The transverse-field Ising model on a 16-site fragment of the simple cubic lattice, at Γ = 4

With Pauli matrices on 16 sites, H = C − Γ Σ Xᵢ and C = Σ J ZᵢZⱼ over 25 bonds:
J = 1 on 1–2, 1–3, 1–8, 2–4, 2–9, 3–4, 3–10, 4–5, 4–6, 4–11, 5–7, 5–12, 6–7, 6–13, 7–14, 8–9, 8–10, 8–15, 9–11, 10–11, 11–12, 11–13, 12–14, 13–14, 14–16
Bound the lowest energy E₀.

Bounds are rounded outwards (lower ones down, upper ones up), and the values g(b) are rounded down before they are summed. Errors come from the printed bounds.

C is least, −25, in 2 configurations, such as {2,3,5,6,8,11,14} down. So −25 − 16×4 = −89 ≤ E₀ ≤ −64, the energy with every X = 1. Give each site half of its bonds' energy, of size at most ½Σ|J|. Xᵢ anticommutes with that, so E₀ ≥ −2×√(4² + 0.5²) − 10×√(4² + 1.5²) − 2×√(4² + 2²) − 2×√(4² + 2.5²) ≥ −69.161.

No off-diagonal element is positive, so E₀ ≥ min Hψ/ψ over configurations, for any ψ > 0 (Barta). Take ψ = r^(C/2) with r = 0.886. If flipping site i raises C by 2bᵢ, then Hψ/ψ = Σ g(bᵢ) with g(b) = −b/2 − 4×0.886ᵇ, which is at least −4.684 at b = 5, −4.465 at 4, −4.283 at 3, −4.14 at 2, −4.044 at 1, −4 at 0, −4.015 at −1, −4.096 at −2, −4.252 at −3, −4.492 at −4, −4.827 at −5. The worst configuration at 7 of the 26 values of C:
C | configurations | down spins of the worst | Hψ/ψ
−25 | 2 | {2,3,5,6,8,11,14} | 2g(5) + 2g(4) + 10g(3) + 2g(1) ≥ −69.216
−23 | 4 | {1,4,7,9,10,12,13,15} | 2g(5) + g(4) + 10g(3) + g(2) + g(1) + g(−1) ≥ −68.862
−21 | 2 | {1,4,7,9,10,12,13} | 2g(5) + 10g(3) + 2g(2) + 2g(−1) ≥ −68.508
−9 | 1880 | {2,3,5,6,11} | 2g(5) + 4g(3) + 6g(1) + 2g(−1) + 2g(−4) ≥ −67.778
1 | 10,480 | {2,8,11} | g(5) + g(4) + 2g(3) + 3g(1) + 4g(−1) + 4g(−3) + g(−4) ≥ −67.407
9 | 1880 | {8,14} | 2g(4) + 2g(1) + 6g(−1) + 4g(−3) + 2g(−5) ≥ −67.77
25 | 2 | {} | 2g(−1) + 10g(−3) + 2g(−4) + 2g(−5) ≥ −69.188
The other 19 values of C give at least −68.821, so Barta's bound is E₀ ≥ −69.216.

The eigenvector certifies −65.66211 ≤ E₀ ≤ −65.66210. It has mean X ≈ 0.97, and weight ≈ 0.0011 on the 2 minima of C. Optimized Barta and Rayleigh bounds, with sizes counted after symmetry, and errors from that upper end relative to the 1.6621 that it gains below −64:
  log ψ ∝ C (1 parameter): −69.197 (213%) and −65.625 (2.2%)
  a weight per bond (8 parameters, 0.2 s): −69.019 (202%) and −65.625 (2.2%)
  + ZᵢZⱼ at distance 2 (20 parameters, 0.8 s): −66.275 (37%) and −65.6598 (0.14%)
  + all ZᵢZⱼ (39 parameters, 2 s): −65.846 (11%) and −65.66190 (0.012%)
  + any function of each bᵢ (50 parameters, 3 s): −65.723 (3.7%) and −65.66204 (<0.01%)
Minimizing ⟨H⟩ subject only to ⟨O†O⟩ ≥ 0 needs no enumeration. It gives −65.709 (2.8%; 124 moments) with O spanned by 1 and single Paulis, −65.709 (2.8%; 260 moments) with bond ZZ too and −65.6636 (0.090%; 1646 moments, 3 s) with all bond strings.

The two simple lower bounds at other fields, each retuned:
Γ | anticommutation ≥ | r | Barta ≥ | E₀ ≤
0.25 | −25.39 | 0.486 | −25.58 | −25.19
1 | −30.13 | 0.6885 | −30.40 | −27.99
3 | −54.65 | 0.8539 | −54.72 | −50.36
10 | −162.16 | 0.9515 | −162.17 | −160.63